The saturation field of a spin-½ Heisenberg strip with three sites, one heptagon and one octagon per cell

Each cell n ∈ ℤ has spins aₙ, bₙ and cₙ of length ½ (ħ = 1), and

H = H₀ − h Sᶻ_total, with H₀ = Σₙ [−aₙ·aₙ₊₁ + 2 (aₙ·bₙ₊₁ + cₙ·aₙ₊₂) + bₙ·cₙ₊₁].

Bracket h_sat, the least h at which the polarized state is a ground state.

Bounds are rounded outwards (lower ones down, upper ones up), but values after ≈ are rounded to the nearest. Excesses come from the printed numbers.

The polarized state has ⟨H₀⟩ = −1/4 + 2 × 2 × 1/4 + 1/4 = 1 per cell. A magnon (one spin lowered by a step) of momentum k costs an eigenvalue of h + T, where the Hermitian matrix T has

T_aa = −1 − cos k, T_bb = −1.5, T_cc = −1.5, T_ab = e^(ik), T_ac = e^(−2ik), T_bc = 0.5 e^(ik).

With u = cos k, det(h + T) = h³ − uh² − 4h² + 3uh + 3h + 8u⁴ − 8u² − 2u + 2. This is h(h − 3)(h − 2) at k = 0 and (h + 1)(h − 2)² at k = π. Over all k, the largest root in h occurs at k ≈ 0.212π. Below it a magnon lowers the energy, so h_sat ≥ h₁ ≈ 3.29409.

For each spin let ν = ½ − Sᶻ and β = S⁺. Then, summing the quadratic form over sites, H = const + β†(h + T)β + V, with

V = Σₙ [−ν(aₙ)ν(aₙ₊₁) + 2 [ν(aₙ)ν(bₙ₊₁) + ν(cₙ)ν(aₙ₊₂)] + ν(bₙ)ν(cₙ₊₁)].

Magnons attract through ν(aₙ)ν(aₙ₊₁), so h₁ might not suffice.

From above, H is the sum of the translates of

K = −a₂·a₃ + 2 (a₂·b₃ + c₁·a₃) + b₁·c₂ − h[(1/2) (aᶻ₂ + aᶻ₃ + cᶻ₁ + cᶻ₂) + (1/3) (bᶻ₁ + bᶻ₂ + bᶻ₃)],

whose polarized state lies below all its states with 1, 2, 3 and 4 magnons beyond h ≈ 4.786, 4.202, 3.694 and 2.927 respectively (no larger number needs more than the highest of these), so h_sat ≤ 4.786. Longer runs of sites in the order a₁, b₁, c₁, a₂, …, and added terms that cancel between translates, give these upper bounds:

best cluster tried of each length | equal shares | best terms added | excess over 3.29409 | time
b₁…b₃ | 4.786 | 3.2960 | 0.058% | 0.08 s
a₁…b₃ | 4.658 | 3.29410 | 0.00030% | 0.1 s

So 3.29409 ≤ h_sat ≤ 3.29410, which is within 0.00001 of h₁. The upper bound comes from the row a₁…b₃, by a separate certificate that is not printed.

With coupling g on bₙ·cₙ₊₁, the cluster c₁…b₄ confirms each h₁ as h_sat to 0.00001:

g | h₁ | reached at
0.25 | 3.0012 | k ≈ 0.072π
0.5 | 3.0661 | k ≈ 0.172π
1.5 | 3.5822 | k ≈ 0.226π
2 | 3.9143 | k ≈ 0.232π
3 | 4.6764 | k ≈ 0.239π